Ising model on the garnet lattice, with J₁, J₂, J₃ and J₄

The infinite garnet lattice has sites (0,2,−3), (−1,0,−2), (3,0,−2), (0,−2,−1), (2,−3,0), (−2,−1,0), (2,1,0), (−2,3,0), (0,2,1), (−3,0,2), (1,0,2), (0,−2,3), repeated with periods (4,4,4), (4,−4,4) and (−4,4,4), with metric R² = x² + y² + z². Each site has a spin σ = ±1, and H = Σ J σᵢσⱼ, counting each pair once, with couplings labelled by symmetry class.

class | R² | example | pairs per site
1 | 6 | (2,1,0) to (0,2,1) | 2
2 | 14 | (−2,−1,0) to (0,2,1) | 4
3 | 16 | (2,−3,0) to (2,1,0) | 1
4 | 20 | (−2,−1,0) to (2,1,0), ends share no class-1 neighbours | 2

Bound the ground-state energy per site, E₀, for (J₁, J₂, J₃, J₄) = (3, 1, −3, 2), (6, 3, −1, 1), (4, 2, 1, 1) and (5, 2, 2, 1).

With spatial averages C = ⟨σᵢσⱼ⟩, the energy per site is E = 2J₁C₁ + 4J₂C₂ + J₃C₃ + 2J₄C₄. An inequality that holds in every state of a small cluster can be averaged over all the cluster's symmetry images. That makes it a linear constraint on these moments in any configuration, periodic or not. Below, a, b, c, … are the values on a cluster's sites, in order, and brackets give the classes of their pairs. Each step adds a constraint that the last optimum violates, and minimizes E again. The steps were picked from a wider search, with the final certificate known.

For (3, 1, −3, 2), E = 6C₁ + 4C₂ − 3C₃ + 4C₄. Term by term, E ≥ −17 at the moments (C₁, C₂, C₃, C₄) = (−1, −1, 1, −1).
On the right triangle a (−2,−1,0), b (2,1,0), c (1,0,2) [bc in class 1; ac in 2; ab in 4], ⟨(a+b+c)²⟩ = 3 + 2C₁ + 2C₂ + 2C₄ ≥ 1, as the sum is odd, so L₁ = 1 + C₁ + C₂ + C₄ ≥ 0. It was −2 at the last optimum; now linear programming gives E ≥ −9 at (−1, −1, 1, 1).
On the equilateral triangle a (2,1,0), b (0,2,1), c (1,0,2) [all pairs in class 1], (a+b+c)² ≥ 1 gives L₂ = 1 + 3C₁ ≥ 0. It was −2; now E ≥ −23/3 at (−1/3, −1, 1, 1/3).
On a (−1,0,−2), b (−2,−1,0), c (2,1,0), d (0,2,1), e (1,0,2) [ab, cd, ce, de in 1; ac, ad, bd, be in 2; ae, bc in 4], ⟨(a+b+c+d+e)²⟩ = 5 + 8C₁ + 8C₂ + 4C₄ ≥ 1, so L₃ = 1 + 2C₁ + 2C₂ + C₄ ≥ 0. It was −4/3, but (−1/3, 1/3, 1, −1) still reaches −23/3.
On (2,−3,0), (2,1,0), (1,0,2) [bc in 1; ac in 2; ab in 3], (b+c−a)² ≥ 1 gives L₄ = 1 + C₁ − C₂ − C₃ ≥ 0. It was −2/3; now E ≥ −7 at (0, 0, 1, −1).
The certificate is E + 7 = (5/2)L₃ + L₄ + 2(1 − C₃) + (3/2)(1 + C₄), in which no term is negative. From above, a search of periodic cells suggests σ = −1 only where x − y − z ≡ 1 mod 4 (12-site cell). Per cell 12 of 24, 24 of 48, 0 of 12 and 24 of 24 pairs are antiparallel, which matches the optimum, so E₀ = −7.
Relative to the ordering energy (a uniformly random configuration’s energy minus this one’s), 7, the gap went 143%, 29%, 9.5%, 9.5%, 0, and dropping one constraint reopens it to 9.5% (L₃) or 9.5% (L₄). For general couplings the multipliers are (J₁ + 2J₂)/2 on L₃, J₁ − 2J₂ on L₄, 2J₂ − J₁ − J₃ on (1 − C₃) and (4J₄ − J₁ − 2J₂)/2 on (1 + C₄). Varying J₂ alone, the proof holds for 0 ≤ J₂ ≤ 3/2.

For (6, 3, −1, 1), E = 12C₁ + 12C₂ − C₃ + 2C₄. With L₁ to L₄, E ≥ −11 at (−1/3, −2/3, 1, 1).
On (−2,−1,0), (0,2,1), (1,0,2) [bc in 1; ab, ac in 2], (a+b+c)² ≥ 1 gives L₅ = 1 + C₁ + 2C₂ ≥ 0. It was −2/3; now E ≥ −25/3 at (−1/3, −1/3, 1, 1/3).
The certificate is E + 25/3 = (4/3)L₂ + 2L₃ + 4L₅ + (1 − C₃). Take σ = −1 only where x ≡ 0, 1 mod 4 (12-site cell). Per cell 16 of 24, 32 of 48, 0 of 12 and 8 of 24 pairs are antiparallel, which matches the optimum, so E₀ = −25/3.
Relative to the ordering energy, 25/3, the gap went 32%, 0, and dropping one constraint reopens it to 20% (L₂), 16% (L₃) or 32% (L₅). As C₂ = −1/3 − (1/6)L₂ + (1/2)L₅, any configuration within ε of E₀ has −1/3 − (1/8)ε ≤ C₂ ≤ −1/3 + (1/8)ε.

For (4, 2, 1, 1), E = 8C₁ + 8C₂ + C₃ + 2C₄. With L₁ to L₅, E ≥ −17/3 at (−1/3, −1/3, −1, 1/3).
On the sites of L₄, (a+b+c)² ≥ 1 gives L₆ = 1 + C₁ + C₂ + C₃ ≥ 0. It was −2/3; now E ≥ −5 at (−1/3, −1/3, −1/3, 1/3).
On a (−1,0,−2), b (−2,−1,0), c (2,1,0), d (−2,3,0), e (0,2,1), f (−3,0,2), g (1,0,2), add these lines, whose means follow the arrows:
  2(bf + de) + ab + cg + eg → 7C₁
  2(be + df + ef) + ad + ae + bg → 9C₂
  2bd + fg → 3C₃
  af − cd → 0, in a further class 4′, with R² = 20
Over 2⁷ states the least sum is −5, so L₇ = 5 + 7C₁ + 9C₂ + 3C₃ ≥ 0. It was −4/3; now E ≥ −41/9 at (−1/3, −1/3, 1/9, 1/3).
The certificate is E + 41/9 = (7/18)L₂ + 2L₃ + (1/2)L₅ + (1/3)L₇. Take σ = −1 only at (1,0,−6), (−2,1,−4), (2,3,−4), (−1,0,−2), (3,0,−2), (1,4,−2), (0,−2,−1), (4,−2,1), (0,2,1), (5,0,2), (3,4,2), (0,−2,3), (4,2,3), (0,2,5), (−1,0,6), (3,0,6), (1,4,6), (1,0,10), with periods (8,0,0), (0,8,0), (4,4,12) (36-site cell). Per cell 48 of 72, 96 of 144, 16 of 36 and 24 of 72 pairs are antiparallel, which matches the optimum, so E₀ = −41/9.
Relative to the ordering energy, 41/9, the gap went 24%, 9.8%, 0, and dropping one constraint reopens it to 9.8% (L₂), 29% (L₃), 6.5% (L₅) or 9.8% (L₇). The simpler choice of σ = −1 only where x ≡ 0, 1 mod 4 (12-site cell) has moments (−1/3, −1/3, 1, 1/3), so the certificate's nonzero term is L₇ = 8/3, and it lies (1/3)·(8/3) = 8/9 above the lower bound.

For (5, 2, 2, 1), E = 10C₁ + 8C₂ + 2C₃ + 2C₄. With L₁ to L₇, E ≥ −50/9 at (−1/3, −1/9, −5/9, −1/9).
The certificate is E + 50/9 = (8/9)L₂ + 2L₃ + L₆ + (1/3)L₇. Take σ = −1 only at (0,2,−7), (0,−2,−5), (2,−1,−4), (0,2,−3), (3,0,−2), (4,2,−1), (−2,−1,0), (2,5,0), (0,2,1), (1,0,2), (−1,4,2), (4,2,3), (2,−1,4), (−2,5,4), (−1,0,6), (1,4,6), (2,1,8), (1,0,10), with periods (8,0,0), (0,8,0), (4,4,12) (36-site cell). Per cell 48 of 72, 80 of 144, 28 of 36 and 40 of 72 pairs are antiparallel, which matches the optimum, so E₀ = −50/9.
Relative to the ordering energy, 50/9, dropping one constraint reopens the gap to 32% (L₂), 16% (L₃), 5.3% (L₆) or 8.0% (L₇). For general couplings the multipliers are (6J₁ − 8J₂ − J₃ − 4J₄)/9 on L₂, 2J₄ on L₃, (3J₃ + 4J₄ − 4J₂)/2 on L₆ and (4J₂ − J₃ − 4J₄)/6 on L₇. Varying J₃ alone, the proof holds for 4/3 ≤ J₃ ≤ 4. Above 4 the structure is beaten by σ = −1 only at (−1,0,−2), (−2,−1,0), (2,5,0), (0,2,1), (5,0,2), (0,−2,3), with periods (4,4,4), (4,−4,4), (−4,4,4) (12-site cell), with moments (−1/3, 1/3, −1, −1).

The searches whose results were kept took 1 s.